Is GaOH linear or bent?

Let ρ be the departure of the Ga–O–H angle of GaOH from 180°, in radians, and model the bend as motion in a whole plane with radius ρ. In cm⁻¹,

H = −20.9∇² + V, V = −1487.4ρ² + 782.6ρ⁴.

V was fitted to CCSD(T)/def2-TZVPP energies along a relaxed scan to ρ = 1.4 (rms error 5 cm⁻¹), and K = 20.9 comes from the mass-weighted length of that path's inner part; the rounded numbers define H. Its levels E(n, ℓ) have n radial nodes and angular momentum ℓ. Bound γ = 1 − 4[E(0,1) − E(0,0)]/[E(1,0) − E(0,0)], which is −1 for a harmonic linear molecule and +1 for a rigidly bent one. All claims are about this model, not about experiment.

Bounds, including derived ones, are rounded outwards (lower ones down, upper ones up). Slacks come from the printed numbers.

V is lowest, −706.7, at an angle of 124.1°. Put t = ρ². The uncertainty relation in sector ℓ is ⟨−∇²⟩⟨t⟩ ≥ (ℓ + 1)², so a line under V(t) gives a bound. V exceeds its tangent at t = b by 782.6(t − b)². For ℓ = 0, b = 0.965 gives −728.78 + 2√(20.9·23.018), so E(0,0) ≥ −685. For ℓ = 1, b = 1 gives −782.60 + 4√(20.9·77.8), so E(0,1) ≥ −622. For ℓ = 2, b = 1.06 gives −879.33 + 6√(20.9·171.712), so E(0,2) ≥ −520.

From above, the radial function ρ^p exp(−kt) has ⟨tʲ⟩ = (p + 1)…(p + j)/(2k)ʲ and kinetic energy 2Kk(1 + ℓ²/p), or 2Kk at ℓ = 0. For ℓ = 0, p = 4 and k = 2.89 give kinetic energy 120.80 and ⟨V⟩ = −1286.68 + 702.76, so E(0,0) ≤ −463. For ℓ = 1, p = 4 and k = 2.84 give kinetic energy 148.39 and ⟨V⟩ = −1309.33 + 727.72, so E(0,1) ≤ −433. For ℓ = 2, p = 5 and k = 3.15 give kinetic energy 237.01 and ⟨V⟩ = −1416.57 + 828.15, so E(0,2) ≤ −351.4.

Barta's bound, the least local energy Hψ/ψ of a nodeless radial function, can follow the shape of V. The function exp(−6.28t)(1 + 0.756t)^13 has local energy

(−296.613 − 1745.97t + 1650.16t² − 1551.19t³ + 447.284t⁴)/(1 + 0.756t)²,

which dips to −486.35 at t = 0.55 and −486.22 at t = 1.2. The table gives its minimum, checked by Sturm's theorem, and each bound's slack, which is its distance to the opposite bound in the last row of the final table, relative to the zero-point energy 228.3.

ℓ | Barta's function | bound | slack | slack of the tangent | slack from above
0 | exp(−6.28t)(1 + 0.756t)^13 | −486.4 | 3.5% | 91% | 6.7%
1 | ρ exp(−7.35t)(1 + 0.49t)^19 | −450.3 | 2.4% | 78% | 5.2%
2 | ρ² exp(−8.538t)(1 + 0.357t)^27 | −361.7 | 0.98% | 70% | 3.5%

E(1,0) has a node, so Barta's bound does not reach it. Write V = −6581.666 + 3051.68ρ² + 782.6(ρ² − 2.9)², and replace the square of R = ρ² − 2.9 by RPR ≤ R², where P projects on N states of the oscillator in front, as Bazley and Fox do. That lowers every level and leaves a finite matrix. With Ritz values from above, in N + 1 states:

N | E(0,0) | E(0,1) | E(0,2) | E(1,0) | γ | time
2 | [−4062, −249] | [−3559, −246] | [−3058, −181] | [−3047, 313] | no bound | 20 ms
4 | [−2065, −441] | [−1573, −423] | [−1086, −346] | [−1026, 14] | no bound | 20 ms
6 | [−481.5, −477.7] | [−444.99, −444.64] | [−359.81, −359.44] | [−174, −71] | [0.51, 0.69] | 20 ms
8 | [−478.444, −478.368] | [−444.802, −444.776] | [−359.4732, −359.4656] | [−75.91, −75.48] | [0.6653, 0.6669] | 20 ms
10 | [−478.37196, −478.37180] | [−444.77807, −444.77789] | [−359.46660, −359.46648] | [−75.49884, −75.49834] | [0.666454, 0.666459] | 20 ms

So in this model GaOH is quasi-linear, on the bent side. Its ground level lies below the barrier to linearity, by about 478 cm⁻¹. E(1,0) − E(0,2), which is zero for an oscillator, lies in [283.96, 283.97].

Gaps and ratios use the printed bounds unless stated. Intermediate decimals and uncertified values are each rounded from full precision. The verdict uses the row N = 10.